Is there a gap in a qubit chain with the moves 001 ↔ 100 and 011 ↔ 101?

Each site of an infinite chain has the states |0⟩, |1⟩, and H = Σhᵢ, where hᵢ acts on 3 consecutive sites as 3P₁ + P₂ + P₃, with orthogonal projectors on
P₁: |001⟩ − |100⟩
P₂: |011⟩ − 3|101⟩
P₃: the span of |010⟩, |110⟩, |111⟩
Bound Δ, the infimum of the positive spectrum over all finite defects and domain walls between zero-energy states.

All bounds are rounded outwards (lower ones down, upper ones up). The percentage width comes from the printed bounds, as does the percentage after “at least”, which is rounded down.

The moves conserve the count N(1). Up to period 3, the repeating pattern on which no term acts is 0.

Upper bounds. H maps a finite defect in such patterns only to other shapes and positions of it, and any positive level among these is at least Δ (z is the Bloch phase per step, tried at ±1). A search of hundreds of defects for low levels gave this example:
- …000 1 000… only hops, in steps of 2. On it 2H = 8 − 3z − 3z⁻¹. At z = 1 this is 1.

On 4 sites, h₁+h₂ splits the strings on which it acts into connected classes:
0001 0100 (and 1 more with this spectrum): [[3,−3], [−3,5]]/2, characteristic polynomial 2x² − 8x + 3, eigenvalues (4 − √10)/2, (4 + √10)/2
0011 0101 1001 1100: [[16,−3,−15,0], [−3,19,0,0], [−15,0,30,−15], [0,0,−15,25]]/10, characteristic polynomial 10x⁴ − 90x³ + 252x² − 247x + 48, eigenvalues 0.255, 1.80, 2.21, 4.73
0110 1010: [[11,−3], [−3,19]]/10, eigenvalues 1, 2
0111 1011 1101: [[11,−3,0], [−3,10,−3], [0,−3,19]]/10, eigenvalues 7/10, 13/10, 2
1110 (and 1 more with this spectrum): 2

On 5 sites, h₁+h₂+h₃ has these lowest classes:
00001 00100 10000: [[3,−3,0], [−3,8,−3], [0,−3,3]]/2, characteristic polynomial (2x − 3)(2x² − 11x + 3), eigenvalues (11 − √97)/4, 3/2, (11 + √97)/4
00010 01000: [[5,−3], [−3,5]]/2, eigenvalues 1, 4
00011 00101 01001 01100 10001 10100: [[16,−3,−15,0,0,0], [−3,34,0,0,−15,0], [−15,0,40,−15,0,0], [0,0,−15,26,0,−3], [0,−15,0,0,30,−15], [0,0,0,−3,−15,34]]/10, eigenvalues 0.545, 1.12, 2.13, 3.47, …
00110 01010 10010 11000: [[26,−3,−15,0], [−3,29,0,0], [−15,0,40,−15], [0,0,−15,25]]/10, characteristic polynomial 40x⁴ − 480x³ + 1948x² − 3156x + 1657, eigenvalues 1.02, 2.45, 3.01, 5.52
00111 01011 01101 10011 10101 11001 11100: [[26,−3,0,−15,0,0,0], [−3,20,−3,0,0,0,0], [0,−3,20,0,−3,0,0], [−15,0,0,31,−3,−15,0], [0,0,−3,−3,28,0,0], [0,0,0,−15,0,40,−15], [0,0,0,0,0,−15,35]]/10, eigenvalues 0.795, 1.66, 2.15, 2.42, …
01110 10110 11010: [[21,−3,0], [−3,20,−3], [0,−3,29]]/10, eigenvalues 17/10, 23/10, 3
01111 10111 11011 11101: [[21,−3,0,0], [−3,20,−3,0], [0,−3,20,−3], [0,0,−3,29]]/10, characteristic polynomial (x − 2)(x − 3)(50x² − 200x + 191), eigenvalues (20 − 3√2)/10, 2, (20 + 3√2)/10, 3

A short certificate, checked exactly, is M = 0.4{h₁,h₂} + 0.46{h₂,h₃} + 0.14{h₃,h₄} + 0.7{h₁,h₃} + 0.3{h₂,h₄} + {h₁,h₄} + ΣᵢΣ_P aᵢ(P) g(P) Pᵢ ≥ 0, where h = Σg(P) P:
projector | g | a₁, a₂, a₃, a₄ | g − Σa
P₁ | 3 | 1.3, −0.3, 0.8, 0.5 | 0.7
P₂ | 1 | −0.7, −0.5, −0.4, 1.9 | 0.7
P₃ | 1 | −0.1, 0.2, 0.2, 0 | 0.7
The anticommutators have total weight 1 at each distance up to 3, as in H², and farther terms commute and have products ≥ 0. So the translates of M add up to at most H² − 0.7H, and Δ ≥ 0.7.

Lower bounds. Let εₘ be the least nonzero level of m consecutive terms with open ends. Terms more than 2 apart commute, so their products are ≥ 0, and ‖h‖ ≤ 3. Squaring the block and adding its translates, as Knabe did, then gives Δ ≥ (mεₘ − 2² × 3)/(m − 2), which no length below makes positive. More flexibly, a semidefinite program makes Σᵢⱼhᵢhⱼ/(m − |i − j|) − γΣhᵢ/m + Y⊗1 − 1⊗Y ≥ 0 on the block, where Y acts on the excited states of m − 1 terms, within each class of strings that they connect. Over all translates Y cancels and only distant products are missing, so H² ≥ γH and Δ ≥ γ.
m | largest matrix | εₘ ≥ | in the class of | unknowns in Y | γ | seconds
3 | 7 | 0.2877 | 00001 | 27 | 0.867 | 0.07
4 | 13 | 0.5320 | 000001 | 86 | 0.999999 | 0.09
5 | 24 | 0.4188 | 0000001 | – | not run | 0.01
6 | 46 | 0.5739 | 00000001 | – | not run | 0.02
7 | 86 | 0.4900 | 000000001 | – | not run | 0.03
8 | 166 | 0.5901 | 0000000001 | – | not run | 0.07
9 | 314 | 0.5320 | 00000000001 | – | not run | 0.3

What mattered at m = 4. Each version of that inequality is limited by a worst block state (uncertified), whose products at distance 0, 1, … add up to about the best γ, in units of its energy.
version | % of its energy in the leading parts of h | products by distance | γ
Y = 0 | P₁: 57, P₃: 43 | 2.143, −0.876, −1.491, ≈0 | none
no products beyond distance 2 | P₃: 97, P₁: 2, P₂: 1 | 1.038, −0.087, −0.084 | 0.867
full | P₃: 100 | 1.000, ≈0, ≈0, ≈0 | 0.999999

So 0.999999 ≤ Δ ≤ 1, a width of under 0.001% of the upper bound. The level ε₉ ≤ 0.5321, with 11, 23, 2, 14, ≈0, 14, 2, 23, 11% of its energy on successive terms, lies at least 46% below Δ: the ends put it inside the bulk gap.